Quantum bond vibrations in a C₁₇H₁₃⁺ skeleton with one five-membered ring, one six-membered ring and one seven-membered ring

In a Su–Schrieffer–Heeger model without Coulomb terms, 16 π electrons in all, each of spin ½, move on 17 carbon atoms, bonded along 1–2–3–4–5–6–7–8–9–10–11–2, 3–7, 4–12–13–14–15–16–17–12. The one-electron matrix h has −t on each of the 19 bonds, and each t is the coordinate of its own untruncated oscillator, with the potential (t − 1)²/κ and the quantum ω. In units of an unstrained bond's hopping, κ = 0.4 and ω = 0.05. Enclose the ground energy E, counted from the free oscillators' zero-point energy.

Bounds are rounded outwards (lower ones down, upper ones up), and both terms of a bond's energy are rounded so as to lower it. The tables' gaps come from the printed numbers.

At t = 1, det(x + h) = (x − 1)(x + 1)(x¹⁵ − 18x¹³ + 127x¹¹ − 2x¹⁰ − 448x⁹ + 18x⁸ + 833x⁷ − 54x⁶ − 788x⁵ + 66x⁴ + 336x³ − 36x² − 47x + 8). The occupied Hückel levels are −2.457, −2.061, −1.701, −1.529, −1.204, −1.000, −0.843, −0.419, which before rounding give −22.427. A Lewis structure that doubles 2–11, 3–4, 5–6, 7–8, 9–10, 12–17, 13–14, 15–16, at t = 1.4, gives E ≤ −8·2.4 = −19.2.

At any geometry the electrons' energy is at least −tr|X| − μ, with X = h − μ, and tr|X| ≤ tr(A + XA⁻¹X)/2 for every matrix A > 0. That is quadratic in the t's, so H lies above a set of softened harmonic oscillators. For μ = 0 and a diagonal A, each atom adds −A/2. A bond gains −ct², with c the mean of 1/A on its two atoms, and its ground energy is −c/(1 − κc) + (ω/2)(√(1 − κc) − 1).
A = 1.9, as in McClelland's bound, gives E ≥ −17·0.95 − 19(0.6667 + 0.0028) = −28.8705. Better, take A = 1.3 on the one atom with one bond, 1.8 on the eleven atoms with two bonds and 2.2 on the five atoms with three bonds:
one bond of type 1–3: c = 175/286, 1 − κc = 108/143, energy −0.8102 − 0.0033
eight bonds of type 2–2: c = 5/9, 1 − κc = 7/9, energy −0.7143 − 0.003
six bonds of type 2–3: c = 50/99, 1 − κc = 79/99, energy −0.633 − 0.0027
four bonds of type 3–3: c = 5/11, 1 − κc = 9/11, energy −0.5556 − 0.0024
So E ≥ −(1·1.3 + 11·1.8 + 5·2.2)/2 − 1·0.8135 − 8·0.7173 − 6·0.6357 − 4·0.558 = −28.6481.

From above, relaxing the bonds to t = 1 + κp, with p the bond order, moves the levels to −2.99, −2.56, −2.12, −1.90, −1.47, −1.27, −1.07, −0.56, at an elastic cost of 2.743. From the unrounded levels, that determinant gives E ≤ −25.153, and mixing in states with one phonon and one electron–hole pair gives E ≤ −25.177 (40 ms). The unrounded levels' HOMO–LUMO gap goes from 0.230 to 0.357. The tables give upper minus lower bound relative to the upper bound's gain over Hückel, here 2.750. The choice A = |X|, with μ at the Fermi level, makes the inequality exact at one geometry. At the relaxed one its diagonal is 1.00, 2.01, 1.78, 1.82, 1.57, 1.54, 1.88, 1.61, 1.60, 1.67, 1.53, 1.96, 1.62, 1.70, 1.66, 1.70, 1.62. The first two rows are worked above, and each later bound is a separate certificate with a full matrix A.
A | E ≥ | gap
a number | −28.8705 | 134%
by number of bonds | −28.6481 | 126%
|X| with every t ≈ 1.24 | no bound: the oscillators are unstable | undefined
|X| at the relaxed geometry | −25.297 | 4.4%
optimized (40 ms) | −25.285 | 3.9%

At the relaxed geometry the comparison potential touches the true one and is convex, so for classical nuclei that geometry is the global minimum (to 10⁻⁶ in energy). The optimized A leaves frequencies of 0.40 to 0.90 times ω. Against the determinant it loses 0.132, 6.2% of that in the potential's minimum and 93.8% in zero-point energy, while the phonon admixture gains 0.024. Uncertified:
bonds | Hückel p | relaxed t | mean t in the lower bound
1–2 | 0.62 | 1.27 | 1.27
2–3 | 0.47 | 1.17 | 1.18
2–11 | 0.55 | 1.21 | 1.21
3–4 | 0.64 | 1.27 | 1.25
3–7 | 0.38 | 1.14 | 1.16
4–5 | 0.51 | 1.19 | 1.19
4–12 | 0.40 | 1.15 | 1.16
5–6 | 0.73 | 1.31 | 1.30
6–7 | 0.53 | 1.19 | 1.19
7–8 | 0.65 | 1.27 | 1.26
8–9 | 0.58 | 1.22 | 1.23
9–10 | 0.66 | 1.27 | 1.26
10–11 | 0.62 | 1.25 | 1.26
12–13, 12–17 | 0.61 | 1.25 | 1.24
13–14, 16–17 | 0.68 | 1.27 | 1.27
14–15, 15–16 | 0.66 | 1.26 | 1.26

one change | range of relaxed t | E ≥, relaxed A | E ≥, optimized A | E ≤ | gap
ω = 0.03 | as above | −25.240 | −25.235 | −25.168 | 2.4%
ω = 0.3 | as above | −26.010 | −25.812 | −25.273 | 19%
ω = 0.5 | as above | −26.580 | −26.172 | −25.334 | 29%
ω = 1 | as above | −28.006 | −26.974 | −25.452 | 50%
κ = 0.1 | 1.04 to 1.07 | −23.144 | −23.143 | −23.112 | 4.5%
κ = 0.2 | 1.07 to 1.15 | −23.861 | −23.858 | −23.799 | 4.3%
κ = 0.3 | 1.11 to 1.23 | −24.578 | −24.571 | −24.488 | 4.0%
κ = 1.2 | 1.39 to 2.04 | unstable | −31.094 | −30.762 | 4.0%
κ = 1.5 | 1.46 to 2.34 | unstable | −33.332 | −32.893 | 4.2%